Bounding H² instead of H: an Ising model with transverse fields on some sites on a graph of five sites and five bonds

Each site has a spin ½ with Pauli matrices X, Y, Z, and a string is a product of these. Enclose the lowest eigenvalue E₀ of
  (a) H = 4Z₁Z₂ + 4Z₁Z₃ + 4Z₂Z₄ + 4Z₃Z₄ + 4Z₄Z₅ − X₄
  (b) H = 2Z₁Z₂ + 2Z₁Z₃ + 4Z₂Z₄ + 4Z₃Z₄ + 2Z₄Z₅ − X₄

Bounds are rounded outwards (lower ones down, upper ones up). Percentages come from the rounded numbers as printed.

(a) A sum Σ aP of mutually anticommuting strings squares to Σ a², so it is at least −√(Σ a²). Splitting the terms into such groups,
  −X₄ + 4Z₂Z₄ ≥ −√(1 + 16) = −√17
  4Z₁Z₂ + 4Z₁Z₃ + 4Z₃Z₄ + 4Z₄Z₅ ≥ −16 (term by term)
and E₀ ≥ −16 − √17 ≥ −20.1232.

In H², only commuting pairs leave cross terms:
  2(4Z₁Z₂)(4Z₁Z₃) = 32Z₂Z₃
  2(4Z₁Z₂)(4Z₂Z₄) = 32Z₁Z₄
  2(4Z₁Z₂)(4Z₃Z₄) = 32Z₁Z₂Z₃Z₄
  2(4Z₁Z₂)(4Z₄Z₅) = 32Z₁Z₂Z₄Z₅
  2(4Z₁Z₂)(−X₄) = −8Z₁Z₂X₄
  2(4Z₁Z₃)(4Z₂Z₄) = 32Z₁Z₂Z₃Z₄
  2(4Z₁Z₃)(4Z₃Z₄) = 32Z₁Z₄
  2(4Z₁Z₃)(4Z₄Z₅) = 32Z₁Z₃Z₄Z₅
  2(4Z₁Z₃)(−X₄) = −8Z₁Z₃X₄
  2(4Z₂Z₄)(4Z₃Z₄) = 32Z₂Z₃
  2(4Z₂Z₄)(4Z₄Z₅) = 32Z₂Z₅
  2(4Z₃Z₄)(4Z₄Z₅) = 32Z₃Z₅
So H² = 81 + 64Z₂Z₃ + 64Z₁Z₄ + 64Z₁Z₂Z₃Z₄ + 32Z₁Z₂Z₄Z₅ − 8Z₁Z₂X₄ + 32Z₁Z₃Z₄Z₅ − 8Z₁Z₃X₄ + 32Z₂Z₅ + 32Z₃Z₅.

Grouping again,
  −8Z₁Z₂X₄ + 64Z₁Z₄ ≤ √(64 + 4096) = 8√65
  −8Z₁Z₃X₄ + 64Z₁Z₂Z₃Z₄ ≤ √(64 + 4096) = 8√65
  64Z₂Z₃ + 32Z₂Z₅ + 32Z₃Z₅ + 32Z₁Z₂Z₄Z₅ + 32Z₁Z₃Z₄Z₅ ≤ 192 (term by term)
Thus H² ≤ 273 + 16√65 and E₀ ≥ −20.0499.

For an upper bound, take the uniform mixture with Z₁Z₂ = Z₁Z₃ = Z₃Z₄ = Z₄Z₅ = −1. Only products of the fixed strings have nonzero means, so ⟨Z₂Z₄⟩ = −1, ⟨X₄⟩ = 0. This gives ⟨H⟩ = 4·(−1) + 4·(−1) + 4·(−1) + 4·(−1) + 4·(−1) = −20.

Hence −20.0499 ≤ E₀ ≤ −20, a gap of 0.25% of the trial energy's depth below the spectrum's mean (at 0). Numerically (uncertified) E₀ ≈ −20.0416, so the upper bound has 83% of the slack.

(b) Grouping the terms,
  −X₄ + 4Z₂Z₄ ≥ −√(1 + 16) = −√17
  2Z₁Z₂ + 2Z₁Z₃ + 4Z₃Z₄ + 2Z₄Z₅ ≥ −10 (term by term)
and E₀ ≥ −10 − √17 ≥ −14.1232.

The cross terms are
  2(2Z₁Z₂)(2Z₁Z₃) = 8Z₂Z₃
  2(2Z₁Z₂)(4Z₂Z₄) = 16Z₁Z₄
  2(2Z₁Z₂)(4Z₃Z₄) = 16Z₁Z₂Z₃Z₄
  2(2Z₁Z₂)(2Z₄Z₅) = 8Z₁Z₂Z₄Z₅
  2(2Z₁Z₂)(−X₄) = −4Z₁Z₂X₄
  2(2Z₁Z₃)(4Z₂Z₄) = 16Z₁Z₂Z₃Z₄
  2(2Z₁Z₃)(4Z₃Z₄) = 16Z₁Z₄
  2(2Z₁Z₃)(2Z₄Z₅) = 8Z₁Z₃Z₄Z₅
  2(2Z₁Z₃)(−X₄) = −4Z₁Z₃X₄
  2(4Z₂Z₄)(4Z₃Z₄) = 32Z₂Z₃
  2(4Z₂Z₄)(2Z₄Z₅) = 16Z₂Z₅
  2(4Z₃Z₄)(2Z₄Z₅) = 16Z₃Z₅
So H² = 45 + 40Z₂Z₃ + 32Z₁Z₄ + 32Z₁Z₂Z₃Z₄ + 8Z₁Z₂Z₄Z₅ − 4Z₁Z₂X₄ + 8Z₁Z₃Z₄Z₅ − 4Z₁Z₃X₄ + 16Z₂Z₅ + 16Z₃Z₅.

Grouping again,
  −4Z₁Z₂X₄ + 32Z₁Z₄ ≤ √(16 + 1024) = 4√65
  −4Z₁Z₃X₄ + 32Z₁Z₂Z₃Z₄ ≤ √(16 + 1024) = 4√65
  40Z₂Z₃ + 16Z₂Z₅ + 16Z₃Z₅ + 8Z₁Z₂Z₄Z₅ + 8Z₁Z₃Z₄Z₅ ≤ 88 (term by term)
Thus H² ≤ 133 + 8√65 and E₀ ≥ −14.0535.

For an upper bound, take the uniform mixture with Z₁Z₂ = Z₂Z₄ = Z₃Z₄ = Z₄Z₅ = −1. Then ⟨Z₁Z₃⟩ = −1, ⟨X₄⟩ = 0. This gives ⟨H⟩ = 2·(−1) + 2·(−1) + 4·(−1) + 4·(−1) + 2·(−1) = −14.

Hence −14.0535 ≤ E₀ ≤ −14, a gap of 0.38% of the trial energy's depth below the spectrum's mean (at 0). Numerically E₀ ≈ −14.0499, so the upper bound has 93% of the slack.